Consistent marginals for the spin-½ XYZ J₁–J₂ chain with off-diagonal exchange

Each site n ∈ ℤ has a spin Sₙ of length ½ (ħ = 1), and

H = Σₙ [−SˣₙSˣₙ₊₁ − 0.75 SʸₙSʸₙ₊₁ − 0.4 SᶻₙSᶻₙ₊₁ + SˣₙSˣₙ₊₂ + 0.75 SʸₙSʸₙ₊₂ + 0.4 SᶻₙSᶻₙ₊₂ + 0.5 (SᶻₙSˣₙ₊₁ + SˣₙSᶻₙ₊₁)].

Bound the ground-state energy per site, e, by requiring a cluster's density matrix to look translation invariant.

Gaps and percentages come from the printed, rounded numbers, unless stated otherwise.

On S₁…S₄, sharing each term equally among its copies gives

K = −(1/3) (Sˣ₁Sˣ₂ + Sˣ₂Sˣ₃ + Sˣ₃Sˣ₄) − (1/4) (Sʸ₁Sʸ₂ + Sʸ₂Sʸ₃ + Sʸ₃Sʸ₄) − (2/15) (Sᶻ₁Sᶻ₂ + Sᶻ₂Sᶻ₃ + Sᶻ₃Sᶻ₄) + (1/2) (Sˣ₁Sˣ₃ + Sˣ₂Sˣ₄) + (3/8) (Sʸ₁Sʸ₃ + Sʸ₂Sʸ₄) + (1/5) (Sᶻ₁Sᶻ₃ + Sᶻ₂Sᶻ₄) + (1/6) (Sᶻ₁Sˣ₂ + Sˣ₁Sᶻ₂ + Sᶻ₂Sˣ₃ + Sˣ₂Sᶻ₃ + Sᶻ₃Sˣ₄ + Sˣ₃Sᶻ₄),

whose translates add up to H. The lowest of the 16 levels of K is −0.5625. So e ≥ −0.5625 (bounds are verified and rounded outwards). Averaged over translations, the true state has the same reduced density matrix (marginal) on S₁S₂S₃ and S₂S₃S₄, and minimizing ⟨K⟩ under that condition raises the bound to −0.5375. To see what matters, each row below requires one more operator to have the same mean on all its copies in the cluster. Each was picked for its gain and simplicity, from up to 13 tried at that step.

operator | copies' means in the previous optimal density matrix | e ≥ | part of the full gain so far | lost if only this row is dropped (from unrounded values)
SᶻₙSˣₙ₊₁ + SˣₙSᶻₙ₊₁ | −0.10, 0.08, −0.10 | −0.5532 | 37% | 26%
SˣₙSˣₙ₊₁ | 0.07, −0.07, 0.07 | −0.5432 | 77% | 49%
SʸₙSʸₙ₊₁ | 0.04, −0.04, 0.04 | −0.53881 | 95% | 22%
SᶻₙSᶻₙ₊₁ | 0.019, −0.019, 0.019 | −0.5375 | 100% | 5%

The multipliers of these conditions add terms that cancel between translates. Rounded, they give the certificate

K′ = −0.25 Sˣ₁Sˣ₂ − 0.5 Sˣ₂Sˣ₃ − 0.25 Sˣ₃Sˣ₄ − 0.1875 Sʸ₁Sʸ₂ − 0.375 Sʸ₂Sʸ₃ − 0.1875 Sʸ₃Sʸ₄ − 0.1 Sᶻ₁Sᶻ₂ − 0.2 Sᶻ₂Sᶻ₃ − 0.1 Sᶻ₃Sᶻ₄ + 0.5 Sˣ₁Sˣ₃ + 0.5 Sˣ₂Sˣ₄ + 0.375 Sʸ₁Sʸ₃ + 0.375 Sʸ₂Sʸ₄ + 0.2 Sᶻ₁Sᶻ₃ + 0.2 Sᶻ₂Sᶻ₄ + 0.125 (Sᶻ₁Sˣ₂ + Sˣ₁Sᶻ₂) + 0.25 (Sᶻ₂Sˣ₃ + Sˣ₂Sᶻ₃) + 0.125 (Sᶻ₃Sˣ₄ + Sˣ₃Sᶻ₄).

The lowest of the 16 levels of K′ is −0.5375. So e ≥ −0.5375.

Matrix-product states of bond dimension χ give e ≤ −0.297 (χ = 2), −0.336 (χ = 4), −0.344 (χ = 8) and −0.347 (χ = 16 to 32). The best product state found has −0.2525, so the correlation energy is about 0.0945. The table's three lower bounds impose no condition, equal means for the terms of H, and equal marginals. The gap from the third to −0.347 is given relative to the correlation energy.

cluster | states | no condition | terms of H | marginals | gap | time
S₁S₂S₃ | 8 | −0.5375 | −0.5375 | −0.5375 | 202% | 0.3 s
S₁…S₄ | 16 | −0.5625 | −0.5375 | −0.5375 | 202% | 0.01 s
S₁…S₅ | 32 | −0.447 | −0.391 | −0.386 | 41% | 0.02 s
S₁…S₆ | 64 | −0.441 | −0.387 | −0.382 | 37% | 0.1 s
S₁…S₇ | 128 | −0.398 | −0.379 | −0.375 | 30% | 2 s

Hence −0.375 ≤ e ≤ −0.347. The lower bound comes from the marginals on S₁…S₇, by a separate certificate that is not printed. On S₁…S₇, operators outside H close 13% of the gap left at −0.379.

uncertified mean | optimum on 4 spins | on 7 | trial state
SˣₙSˣₙ₊₁ | 0.000 | 0.007 | 0.018
SʸₙSʸₙ₊₁ | 0.000 | 0.009 | 0.026
SᶻₙSᶻₙ₊₁ | 0.000 | 0.002 | −0.006
SˣₙSˣₙ₊₂ | −0.250 | −0.177 | −0.147
SʸₙSʸₙ₊₂ | −0.250 | −0.157 | −0.128
SᶻₙSᶻₙ₊₂ | −0.250 | −0.141 | −0.115
SᶻₙSˣₙ₊₁ + SˣₙSᶻₙ₊₁ | 0.000 | −0.018 | −0.047

The optimum has entropy under 0.01 bits on S₁…S₄ but 1.00 on S₁S₂S₃, a drop that no translation-invariant state can have. On S₁…S₇ the drop is 1.0 bits.

With coefficient g on O = SᶻₙSˣₙ₊₁ + SˣₙSᶻₙ₊₁, equal marginals within S₁…S₆ and freshly optimized trial states with χ ≤ 16 give:

g | e ≥ | e ≤ | product state | gap | ⟨O⟩ at the optimum | in the trial state
0.25 | −0.378 | −0.338 | −0.250 | 45% | −0.009 | −0.020
0.5 | −0.382 | −0.347 | −0.2525 | 37% | −0.026 | −0.049
0.75 | −0.394 | −0.364 | −0.257 | 28% | −0.068 | −0.092
1 | −0.418 | −0.393 | −0.264 | 19% | −0.142 | −0.144
1.5 | −0.4967 | −0.4918 | −0.3750 | 4.2% | −0.163 | −0.244